32 particles with the Yukawa repulsion exp(−5r)/r in a periodic 3D cell

32 identical classical particles lie in a periodic cell of volume 32, which is a cube. They and their images interact by v(r) = exp(−5r)/r. Enclose e₀, the least value of the energy per particle e.

Bounds, including the one on the difference from the infinite crystal, are rounded outwards (lower ones down, upper ones up). Gaps come from the printed bounds.

The edges are 3.175, 3.175, 3.175, and the wave exp(2πik·x) with indices (n₁ n₂ n₃) has k² = q/10.079, where q = n₁² + n₂² + n₃². Take Ewald's split v = s + w with s = ∫ exp(−τr²) exp(−6.25/τ) dτ/√(πτ) over τ > π, and let a hat denote the Fourier transform. Then e = b + ½ Σ s(r) + ½ Σ m ŵ(k). The first sum is over a particle's partners and images, averaged over particles, and the second over k ≠ 0, with m = |Σ exp(2πik·x)|²/1024. The constant is b = [ŵ(0) − w(0)]/2 = 0.012788. Both sums are nonnegative, so e₀ ≥ 0.01278.

A Bravais lattice fits if its reciprocal basis has integer indices with determinant ±32. The best found are:
basis | q | first three r (partners) | ½ Σ s | ½ Σ m ŵ | e, at most
(2 2 2) (2 −2 2) (2 2 −2) | 12, 12, 12 | 1.122 (12), 1.587 (6), 1.944 (24) | 0.00517 | 0.00267 | 0.02063
(1 −1 −3) (1 3 1) (3 −2 0) | 11, 11, 13 | 0.972 (2), 1.078 (2), 1.148 (2) | 0.00631 | 0.00297 | 0.02207
(1 0 3) (2 −2 −2) (2 2 −2) | 10, 12, 12 | 1.012 (4), 1.122 (2), 1.255 (4) | 0.00633 | 0.00302 | 0.02214
(1 1 3) (3 −1 1) (2 2 −2) | 11, 11, 12 | 0.972 (2), 1.122 (6), 1.255 (4) | 0.00636 | 0.00301 | 0.02216
None of 304 numerical descents beats the first.

Following Delsarte and Yudin, move a function g(x) = Σ g_k cos(2πk·x)/32 from the first sum to the second. Both stay nonnegative if g lies below s summed over images and g_k ≥ −ŵ(k), and the bound rises by [g₀ − g(0)]/2. Linear programs find g, and Taylor bounds on boxes prove the inequality. Gaps are relative to the 0.00784 between b and the upper bound. Unused waves have g_k = 0, so their ½ Σ m ŵ is dropped, which is listed for the best trial on the same scale. The relaxed (dual) optimum can give an unused wave an impossible m ≤ −0.002, and the first with k² < 5.5 is named.
q up to | waves | lower bound | gap | dropped | violated | seconds
3 | 26 | 0.01341 | 92% | 34% | m(2 0 0) = −0.76 | 0.2
6 | 80 | 0.01687 | 48% | 34% | m(2 2 0) = −0.15 | 0.4
12 | 178 | 0.01766 | 38% | 5.2% | m(3 2 2) = −0.094 | 0.5
24 | 484 | 0.02026 | 4.7% | under 0.1% | m(4 3 0) = −0.042 | 1.0
36 | 924 | 0.02034 | 3.7% | under 0.1% | m(6 2 0) = −0.0091 | 4.2
49 | 1418 | 0.02034 | 3.7% | under 0.1% | m(5 5 1) = −0.018 | 3.4
So 0.02034 ≤ e₀ ≤ 0.02063.

Some waves of the best certificate, with m averaged over those related by symmetry (uncertified; 0 means zero within the solvers' tolerance):
indices | number | q | k | ŵ | ŵ + g_k | m, relaxed | m, trial
(1 0 0) | 6 | 1 | 0.315 | 0.0435 | 0.0569 | 0 | 0
(1 1 0) | 12 | 2 | 0.445 | 0.0281 | 0.0363 | 0 | 0
(1 1 1) | 8 | 3 | 0.546 | 0.0184 | 0.0230 | 0 | 0
(2 0 0) | 6 | 4 | 0.630 | 0.0121 | 0.0145 | 0 | 0
(2 1 0) | 24 | 5 | 0.704 | 0.00811 | 0.00868 | 0 | 0
(2 1 1) | 24 | 6 | 0.772 | 0.00546 | 0.00511 | 0 | 0
(2 2 0) | 12 | 8 | 0.891 | 0.00252 | 0.00139 | 0 | 0
(2 2 1) | 24 | 9 | 0.945 | 0.00173 | 0.00069 | 0 | 0
(3 0 0) | 6 | 9 | 0.945 | 0.00173 | 0.00062 | 0 | 0
(3 1 0) | 24 | 10 | 0.996 | 0.00119 | 0.00019 | 0 | 0
(3 1 1) | 24 | 11 | 1.045 | 0.000819 | 0 | 0.070 | 0
(2 2 2) | 8 | 12 | 1.091 | 0.000567 | 8.7×10⁻⁶ | 0 | 1
(3 2 0) | 24 | 13 | 1.136 | 0.000394 | 0 | 0.24 | 0
(3 2 1) | 48 | 14 | 1.179 | 0.000274 | 0 | 0.10 | 0
(4 0 0) | 6 | 16 | 1.260 | 0.000134 | 0 | 0.23 | 1
(3 2 2) | 24 | 17 | 1.299 | 9.38×10⁻⁵ | 5.4×10⁻⁵ | 0 | 0
(4 1 0) | 24 | 17 | 1.299 | 9.38×10⁻⁵ | 7.8×10⁻⁵ | 0 | 0
(4 4 0) | 12 | 32 | 1.782 | 5.33×10⁻⁷ | 1.1×10⁻⁵ | 0 | 1
Over all waves, and from unrounded values, the trial's ½ Σ (ŵ + g_k) m is 36% of the gap, with 24% from (4 4 0), and its pairs' s − g is the rest.

The infinite fcc crystal has e = 0.02063. The trial matches that, and nothing in this cell is more than 0.00029 lower.